Bounding H² instead of H: the Majorana–Hubbard model on a graph of six sites and six bonds

The γᵢ are Hermitian, with γᵢγⱼ + γⱼγᵢ = 2δᵢⱼ, and act on 8 states, of both fermion parities. A string is a Hermitian product such as iγ₁γ₂, and squares to 1. Enclose the lowest eigenvalue E₀ of
  (a) H = iγ₁γ₂ + 3iγ₂γ₃ + iγ₃γ₄ + iγ₃γ₅ + iγ₄γ₆ + iγ₅γ₆ + 3γ₃γ₄γ₅γ₆
  (b) H = −iγ₁γ₂ + iγ₂γ₃ − 2iγ₃γ₄ − 2iγ₃γ₅ − 2iγ₄γ₆ − 2iγ₅γ₆ + 3γ₃γ₄γ₅γ₆

Bounds are rounded outwards (lower ones down, upper ones up). Percentages come from the rounded numbers as printed.

(a) A sum Σ aP of mutually anticommuting strings squares to Σ a², so it is at least −√(Σ a²). Splitting the terms into such groups,
  3iγ₂γ₃ + 3γ₃γ₄γ₅γ₆ ≥ −√(9 + 9) = −3√2
  iγ₃γ₄ + iγ₃γ₅ ≥ −√(1 + 1) = −√2
  iγ₄γ₆ + iγ₅γ₆ ≥ −√(1 + 1) = −√2
  iγ₁γ₂ ≥ −1
and E₀ ≥ −1 − 5√2 ≥ −8.0711.

In H², only commuting pairs leave cross terms:
  2(iγ₁γ₂)(iγ₃γ₄) = −2γ₁γ₂γ₃γ₄
  2(iγ₁γ₂)(iγ₃γ₅) = −2γ₁γ₂γ₃γ₅
  2(iγ₁γ₂)(iγ₄γ₆) = −2γ₁γ₂γ₄γ₆
  2(iγ₁γ₂)(iγ₅γ₆) = −2γ₁γ₂γ₅γ₆
  2(iγ₁γ₂)(3γ₃γ₄γ₅γ₆) = 6iγ₁γ₂γ₃γ₄γ₅γ₆
  2(3iγ₂γ₃)(iγ₄γ₆) = −6γ₂γ₃γ₄γ₆
  2(3iγ₂γ₃)(iγ₅γ₆) = −6γ₂γ₃γ₅γ₆
  2(iγ₃γ₄)(iγ₅γ₆) = −2γ₃γ₄γ₅γ₆
  2(iγ₃γ₄)(3γ₃γ₄γ₅γ₆) = −6iγ₅γ₆
  2(iγ₃γ₅)(iγ₄γ₆) = 2γ₃γ₄γ₅γ₆
  2(iγ₃γ₅)(3γ₃γ₄γ₅γ₆) = 6iγ₄γ₆
  2(iγ₄γ₆)(3γ₃γ₄γ₅γ₆) = 6iγ₃γ₅
  2(iγ₅γ₆)(3γ₃γ₄γ₅γ₆) = −6iγ₃γ₄
So H² = 23 − 2γ₁γ₂γ₃γ₄ − 2γ₁γ₂γ₃γ₅ − 2γ₁γ₂γ₄γ₆ − 2γ₁γ₂γ₅γ₆ + 6iγ₁γ₂γ₃γ₄γ₅γ₆ − 6γ₂γ₃γ₄γ₆ − 6γ₂γ₃γ₅γ₆ − 6iγ₅γ₆ + 6iγ₄γ₆ + 6iγ₃γ₅ − 6iγ₃γ₄. Shifting H cancels iγ₄γ₆ and iγ₃γ₅: (H − 3)² = 32 − 2γ₁γ₂γ₃γ₄ − 2γ₁γ₂γ₃γ₅ − 2γ₁γ₂γ₄γ₆ − 2γ₁γ₂γ₅γ₆ + 6iγ₁γ₂γ₃γ₄γ₅γ₆ − 6iγ₁γ₂ − 6γ₂γ₃γ₄γ₆ − 6γ₂γ₃γ₅γ₆ − 18iγ₂γ₃ − 18γ₃γ₄γ₅γ₆ − 12iγ₅γ₆ − 12iγ₃γ₄.

Grouping again,
  −18iγ₂γ₃ − 18γ₃γ₄γ₅γ₆ ≤ √(324 + 324) = 18√2
  −12iγ₃γ₄ − 2γ₁γ₂γ₃γ₅ − 6γ₂γ₃γ₅γ₆ ≤ √(144 + 4 + 36) = 2√46
  −2γ₁γ₂γ₄γ₆ − 6γ₂γ₃γ₄γ₆ − 12iγ₅γ₆ ≤ √(4 + 36 + 144) = 2√46
  −6iγ₁γ₂ − 2γ₁γ₂γ₃γ₄ − 2γ₁γ₂γ₅γ₆ + 6iγ₁γ₂γ₃γ₄γ₅γ₆ ≤ 16 (term by term)
Thus (H − 3)² ≤ 48 + 18√2 + 4√46 and E₀ ≥ −7.0293.

For an upper bound, start from the state with iγ₁γ₂ = iγ₃γ₄ = iγ₅γ₆ = −1. With c = cos θ and s = sin θ, U = exp(iθG/2) has U†PU = cP + i·sPG if P anticommutes with G. Apply U for
  G = iγ₁γ₃, c₁ = 15/17, s₁ = −8/17
Only products of the fixed strings have nonzero means in the starting state, so ⟨iγ₁γ₂⟩ = ⟨iγ₃γ₄⟩ = ⟨γ₃γ₄γ₅γ₆⟩ = −c₁ = −15/17, ⟨iγ₂γ₃⟩ = s₁ = −8/17, ⟨iγ₃γ₅⟩ = ⟨iγ₄γ₆⟩ = 0, ⟨iγ₅γ₆⟩ = −1. This gives ⟨H⟩ = −15/17 + 3·(−8/17) − 15/17 − 1 + 3·(−15/17) = −116/17 ≤ −6.8235.

Hence −7.0293 ≤ E₀ ≤ −6.8235, a gap of 3.0% of the trial energy's depth below the spectrum's mean (at 0). Numerically (uncertified) E₀ ≈ −6.8637, so the lower bound has 80% of the slack.

(b) Grouping the terms,
  iγ₂γ₃ + 3γ₃γ₄γ₅γ₆ ≥ −√(1 + 9) = −√10
  −2iγ₃γ₄ − 2iγ₃γ₅ ≥ −√(4 + 4) = −2√2
  −2iγ₄γ₆ − 2iγ₅γ₆ ≥ −√(4 + 4) = −2√2
  −iγ₁γ₂ ≥ −1
and E₀ ≥ −1 − 4√2 − √10 ≥ −9.8192.

The cross terms are
  2(−iγ₁γ₂)(−2iγ₃γ₄) = −4γ₁γ₂γ₃γ₄
  2(−iγ₁γ₂)(−2iγ₃γ₅) = −4γ₁γ₂γ₃γ₅
  2(−iγ₁γ₂)(−2iγ₄γ₆) = −4γ₁γ₂γ₄γ₆
  2(−iγ₁γ₂)(−2iγ₅γ₆) = −4γ₁γ₂γ₅γ₆
  2(−iγ₁γ₂)(3γ₃γ₄γ₅γ₆) = −6iγ₁γ₂γ₃γ₄γ₅γ₆
  2(iγ₂γ₃)(−2iγ₄γ₆) = 4γ₂γ₃γ₄γ₆
  2(iγ₂γ₃)(−2iγ₅γ₆) = 4γ₂γ₃γ₅γ₆
  2(−2iγ₃γ₄)(−2iγ₅γ₆) = −8γ₃γ₄γ₅γ₆
  2(−2iγ₃γ₄)(3γ₃γ₄γ₅γ₆) = 12iγ₅γ₆
  2(−2iγ₃γ₅)(−2iγ₄γ₆) = 8γ₃γ₄γ₅γ₆
  2(−2iγ₃γ₅)(3γ₃γ₄γ₅γ₆) = −12iγ₄γ₆
  2(−2iγ₄γ₆)(3γ₃γ₄γ₅γ₆) = −12iγ₃γ₅
  2(−2iγ₅γ₆)(3γ₃γ₄γ₅γ₆) = 12iγ₃γ₄
So H² = 27 − 4γ₁γ₂γ₃γ₄ − 4γ₁γ₂γ₃γ₅ − 4γ₁γ₂γ₄γ₆ − 4γ₁γ₂γ₅γ₆ − 6iγ₁γ₂γ₃γ₄γ₅γ₆ + 4γ₂γ₃γ₄γ₆ + 4γ₂γ₃γ₅γ₆ + 12iγ₅γ₆ − 12iγ₄γ₆ − 12iγ₃γ₅ + 12iγ₃γ₄. Shifting H cancels iγ₄γ₆ and iγ₃γ₅: (H − 3)² = 36 − 4γ₁γ₂γ₃γ₄ − 4γ₁γ₂γ₃γ₅ − 4γ₁γ₂γ₄γ₆ − 4γ₁γ₂γ₅γ₆ − 6iγ₁γ₂γ₃γ₄γ₅γ₆ + 6iγ₁γ₂ + 4γ₂γ₃γ₄γ₆ + 4γ₂γ₃γ₅γ₆ − 6iγ₂γ₃ − 18γ₃γ₄γ₅γ₆ + 24iγ₅γ₆ + 24iγ₃γ₄.

Grouping again,
  −6iγ₂γ₃ + 24iγ₃γ₄ − 4γ₁γ₂γ₄γ₆ ≤ √(36 + 576 + 16) = 2√157
  −4γ₁γ₂γ₃γ₅ + 24iγ₅γ₆ ≤ √(16 + 576) = 4√37
  4γ₂γ₃γ₄γ₆ + 4γ₂γ₃γ₅γ₆ − 18γ₃γ₄γ₅γ₆ ≤ √(16 + 16 + 324) = 2√89
  6iγ₁γ₂ − 4γ₁γ₂γ₃γ₄ − 4γ₁γ₂γ₅γ₆ − 6iγ₁γ₂γ₃γ₄γ₅γ₆ ≤ 20 (term by term)
Thus (H − 3)² ≤ 56 + 4√37 + 2√89 + 2√157 and E₀ ≥ −8.1472.

For an upper bound, take the state with iγ₁γ₂ = iγ₃γ₄ = iγ₅γ₆ = 1. Only products of the fixed strings have nonzero means, so ⟨iγ₂γ₃⟩ = ⟨iγ₃γ₅⟩ = ⟨iγ₄γ₆⟩ = 0, ⟨γ₃γ₄γ₅γ₆⟩ = −1. This gives ⟨H⟩ = −1 − 2 − 2 + 3·(−1) = −8.

Hence −8.1472 ≤ E₀ ≤ −8, a gap of 1.8% of the trial energy's depth below the spectrum's mean (at 0). Numerically E₀ ≈ −8.0930, so the upper bound has 63% of the slack.